A moment hierarchy for spins 5/2 on a 16-site fragment of the honeycomb lattice

All 16 sites have spin s = 5/2. H = Σ J Sᵢ·Sⱼ over 18 bonds:
J = 1 on 1–3, 2–3, 2–5, 3–6, 4–5, 4–8, 5–9, 6–10, 7–8, 8–11, 9–10, 9–12, 10–13, 11–12, 12–14, 13–15, 14–15, 15–16
It has 2.8×10¹² states and 6 site symmetries. Enclose its ground-state energy E₀.

Bounds, including those in the coupled state's steps, are rounded outwards (lower ones down, upper ones up). Gaps and percentages come from the printed bounds.

Luttinger–Tisza. As a matrix, J + diag(μ) ⪰ 0 for μ = 1 on {1,7,16}, 2 on {2,4,6,11,13,14} and 3 on {3,5,8,9,10,12,15}. Then H + ½Σ μSᵢ² is a sum of squares, and E₀ ≥ −½Σ μ s(s+1) = −½(3×1×8.75 + 6×2×8.75 + 7×3×8.75) ≥ −157.50. With s² instead, unentangled states have ⟨H⟩ ≥ −112.50.

Or split H into solvable pieces and their symmetry images, and add up the minima. S(A) sums the spins on the sites A:
  S₃·S(1,2,6) ≥ −(5/2)×(15/2 + 1) = −21.25; likewise S₈·S(4,7,11) and S₁₅·S(13,14,16)
  S₅·S(2,4,9) ≥ −(5/2)×(15/2 + 1) = −21.25; likewise S₁₀·S(6,9,13) and S₁₂·S(9,11,14)
So E₀ ≥ −3×21.25 − 3×21.25 = −127.5. Luttinger–Tisza's optimum would make S₃·S(1,2,6) ≈ −26.2, below its minimum.

From above, couple spins of sizes a and b to c (a ⊗ b → c), step by step. In a coupled state Sᵢ acts as gᵢS(A) (projection theorem), with g = 1 at first. Joining A to B adds the energy K times the product S(A)·S(B), where K = Σ J gᵢgⱼ over the bonds between them:
  Align S(1,2,6) to 15/2: g = 1/3.
  Align S(4,7,11) to 15/2: g = 1/3.
  Align S(5,10) to 5: g = 1/2.
  Align S(13,14,16) to 15/2: g = 1/3.
  S(13,14,16) with S₁₅, 15/2 ⊗ 5/2 → 5: product (30 − 63.75 − 8.75)/2 = −21.25, K = 3×1×(1/3) = 1, energy −21.25; g scales by (63.75 − 21.25)/30 = 17/12 and −5/12.
  S₉ with S(13,14,15,16), 5/2 ⊗ 5 → 15/2: product (63.75 − 8.75 − 30)/2 = 12.5, K = 0, energy 0; g scales by (8.75 + 12.5)/63.75 = 1/3 and 2/3.
  S(4,7,11) with S₈, 15/2 ⊗ 5/2 → 5: product (30 − 63.75 − 8.75)/2 = −21.25, K = 3×1×(1/3) = 1, energy −21.25; g scales by (63.75 − 21.25)/30 = 17/12 and −5/12.
  S(4,7,8,11) with S(9,13,14,15,16), 5 ⊗ 15/2 → 25/2: product (168.75 − 30 − 63.75)/2 = 37.5, K = 0, energy 0; g scales by (30 + 37.5)/168.75 = 2/5 and 3/5.
  S(4,7,8,9,11,13,14,15,16) with S₁₂, 25/2 ⊗ 5/2 → 10: product (110 − 168.75 − 8.75)/2 = −33.75, K = 1×(1/5) + 2×1×(17/90) = 26/45, energy −19.5; g scales by (168.75 − 33.75)/110 = 27/22 and −5/22.
  S(1,2,6) with S₃, 15/2 ⊗ 5/2 → 5: product (30 − 63.75 − 8.75)/2 = −21.25, K = 3×1×(1/3) = 1, energy −21.25; g scales by (63.75 − 21.25)/30 = 17/12 and −5/12.
  S(1,2,3,6) with S(4,7,8,9,11…16), 5 ⊗ 10 → 15: product (240 − 30 − 110)/2 = 50, K = 0, energy 0; g scales by (30 + 50)/240 = 1/3 and 2/3.
  S(1,2,3,4,6,7,8,9,11…16) with S(5,10), 15 ⊗ 5 → 10: product (110 − 240 − 30)/2 = −80, K = 2×1×(17/108)×(1/2) + 2×1×(17/110)×(1/2) + 2×1×(9/55)×(1/2) = 565/1188, energy < −38.04.
So E₀ ≤ −3×21.25 − 19.5 − 38.04 = −121.29, with S = 10.

Matrix-product states of spin 10 keeping 10, 30, 100 and 300 multiplets (22 s) certify E₀ ≤ −124.53, −124.77, −124.791 and −124.791. From below, minimize ⟨H⟩ over moments that obey ⟨O†O⟩ ≥ 0 for O in a growing span of operators, and two commutator conditions that any ground state meets. Quadratics are Sᵢ·Sⱼ, Sᵢ×Sⱼ and the symmetric traceless tensors SᵢᵃSⱼᵇ (also with i = j). Gaps are relative to the best trial energy, −124.791:
  the identity and the 16 spins, which is Luttinger–Tisza with the best μ (26 moments, <0.1 s): E₀ ≥ −157.50, gap 26%
  + quadratics on the 18 bonds (174 moments, <0.1 s): E₀ ≥ −126.75, gap 1.6%
  + quadratics on 45 pairs within distance 2 (545 moments, 0.5 s): E₀ ≥ −125.28, gap 0.39%
  + quadratics on all 120 pairs (1302 moments, 4 s): E₀ ≥ −124.99, gap 0.16%
  + ⟨[H, Sᵢ·Sⱼ×Sₖ]⟩ = 0 (1302 moments, 5 s): E₀ ≥ −124.98, gap 0.15%
  + ⟨[O†, [H, O]]⟩ ≥ 0 (1302 moments, 12 s): E₀ ≥ −124.95, gap 0.13%
  + Sᵢ(Sⱼ·Sₖ) and Sᵢ·Sⱼ×Sₖ on connected sites (2467 moments, 22 s): E₀ ≥ −124.813, gap 0.018%
So −7.8009 ≤ E₀/16 ≤ −7.7994. Entanglement gains at least −112.5 + 124.791 = 12.291, and the enclosure's width, 0.022, is 0.18% of that.

The quadratics gain 32.51 in reaching −124.99. That bound falls to −127.38 (7% of the gain lost) without Sᵢ·Sⱼ, falls to −146.70 (67% of the gain lost) without Sᵢ×Sⱼ and barely changes without the tensors.

Uncertified mean ⟨Sᵢ·Sⱼ⟩ in the last relaxation (trial state in brackets), for 48 of the 120 pairs:
  distance 1: −7.22 (−7.23) on 3 pairs like 1–3, −6.86 (−6.86) on 6 pairs like 2–3, −6.97 (−6.97) on 6 pairs like 2–5, −6.71 (−6.71) on 3 pairs like 5–9
  distance 2: 6.08 (6.08) on 6 pairs like 1–2, 5.91 (5.90) on 3 pairs like 2–4, 5.97 (5.97) on 3 pairs like 2–6
  distance 3: −5.68 (−5.69) on 6 pairs like 1–5
  distance 4: 5.62 (5.62) on 6 pairs like 1–4
  distance 5: −5.24 (−5.24) on 6 pairs like 1–8
The pieces' gap of 2.2% arises as the trial state's unrounded correlations give S₃·S(1,2,6) ≈ −20.95 against −21.25 and S₅·S(2,4,9) ≈ −20.65 against −21.25.

With ⟨H⟩ at most the trial energy, quadratics and commutators certify that in any ground state ⟨Sᵢ·Sⱼ⟩, averaged over the 3 pairs like 5–9, is in [−6.77, −6.62], below the unentangled limit −6.25. Likewise 107 ≤ S(S+1) ≤ 111.7, so the total spin is 10. As no loop is frustrated, Lieb–Mattis agrees.